Completing the square for H₈⁷⁺ as a square prism

Nuclei 1–4 (charge 1) are at height z = 0.5, 0.7 from the z axis, at azimuths 0°, 90°, 180° and 270°; nuclei 5–8 (charge 1) are at height z = −0.5, 0.7 from the z axis, at azimuths 0°, 90°, 180° and 270°. They are held fixed. An electron in ℝ³, at distances r₁, …, r₈ from them, has H = −½Δ − 1/r₁ − … − 1/r₈ in atomic units. We bound its ground energy E from below by an inequality that holds point by point.

Bounds are rounded outwards (lower ones down, upper ones up). Gaps, and the percentages of them closed, come from the printed numbers.

For any real vector field F, ‖∇ψ + Fψ‖² ≥ 0 shows that E is at least the infimum of W = V + ½div F − ½|F|², V being H's potential. With unit vectors uᵢ pointing away from the nuclei, div uᵢ = 2/rᵢ. So F = u₁ + u₂ + u₃ + u₄ + u₅ + u₆ + u₇ + u₈ cancels V exactly, but reaches |F| = 8 far away and proves only E ≥ −32.

The point group D₄h makes all 8 sites equivalent. The distances are
site | to 1 | to 2 | to 3 | to 4 | to 5 | to 6 | to 7 | to 8
1 | 0 | 0.990 | 1.4 | 0.990 | 1 | 1.41 | 1.72 | 1.41

Keep those cusps but let F = Σ fᵢuᵢ weaken with tᵢ = rᵢ/(rᵢ + 1). Then V + ½div F = Σ [(fᵢ − Zᵢ)/rᵢ + ½uᵢ·∇fᵢ], Zᵢ being the charges. Tuning the coefficients, and then searching among round ones nearby, gives
f₁ = 1 − 1.7t₁ − 3.5t₁² + 1.5t₁(t₂+t₄) + 0.3t₁t₃ + 1.3t₁t₅ + 0.5t₁(t₆+t₈) − t₁t₇,
and the others by symmetry. Far away every t is 1, so Σ fᵢ = 8×0.4 = 3.2 and W = −5.12. At some nearer points, in floating point, with W from the two rounded columns before it:
point | all tᵢ | all fᵢ | V + ½div F | ½F² | W
centroid | 0.46 0.46 0.46 0.46 0.46 0.46 0.46 0.46 | 0.45 0.45 0.45 0.45 0.45 0.45 0.45 0.45 | −7.302 | 0.000 | −7.302
midway 1–2 | 0.33 0.33 0.53 0.53 0.53 0.53 0.60 0.60 | 0.75 0.75 0.30 0.30 0.29 0.29 0.30 0.30 | −6.176 | 0.859 | −7.035
midway 1–5 | 0.33 0.53 0.60 0.53 0.33 0.53 0.60 0.53 | 0.75 0.28 0.32 0.28 0.75 0.28 0.32 0.28 | −6.162 | 0.858 | −7.020
midway 1–3 | 0.41 0.41 0.41 0.41 0.55 0.55 0.55 0.55 | 0.56 0.56 0.56 0.56 0.30 0.30 0.30 0.30 | −6.734 | 0.481 | −7.215
midway 1–6 | 0.41 0.41 0.55 0.55 0.41 0.41 0.55 0.55 | 0.56 0.56 0.30 0.30 0.56 0.56 0.30 0.30 | −6.744 | 0.485 | −7.229
At a nucleus W stays finite, but can depend on the direction of approach: −6.15 ± 0.66 at 1. The lowest value that a search finds is −7.305, at the distances 0.78, 1.5, 1.5, 0.78, 0.78, 1.5, 1.5, 0.78 from the nuclei. Points prove nothing between them, so interval arithmetic covers space, up to symmetry, with about 40000 boxes, and proves W ≥ −7.31 in all of them and beyond. Hence E ≥ −7.31.

W is concave in the coefficients, so tuning them is a convex problem. The proved floors below come from unrounded coefficients, tuned with a penalty on their size and a margin far away to spare boxes; the last column is the optimum without those, on sample points and uncertified. If ten million boxes give no proof, the penalty is raised, and the table counts only the last try. Gaps are measured from the top of −7.06336 ≤ E ≤ −7.06250, which 19 Sturmian shells give in 2.2 s.
terms in fᵢ | coefficients | E ≥ | gap/(−E) | boxes | time | optimum
tᵢ | 1 | −9.62 | 36% | 1000 | 0.3 s | −9.59
up to tᵢ² | 2 | −9.51 | 35% | 2000 | 0.2 s | −9.43
up to tᵢ⁴ | 4 | −7.68 | 8.7% | 20000 | 0.3 s | −7.67
up to tᵢ², tᵢtⱼ | 7 | −7.25 | 2.7% | 200000 | 2.0 s | −7.23
up to tᵢ³, tᵢtⱼ | 8 | −7.102 | 0.56% | 5000000 | 35 s | −7.101
up to tᵢ⁴, tᵢtⱼ, tᵢ²tⱼ, tᵢtⱼ² | 19 | −7.075 | 0.18% | 5000000 | 37 s | −7.072

From the optimum −9.43, two more powers of tᵢ close 74% of the gap, and the products tᵢtⱼ instead close 93%. Leaving out one product and its symmetric partners lowers the optimum −7.23 to −7.30 for t₁t₂ (0.990 apart) and −7.29 for t₁t₅ (1 apart), but widens the fourth row's optimal gap by under a fifth for t₁t₃ (1.4 apart), t₁t₆ (1.41 apart) or t₁t₇ (1.72 apart).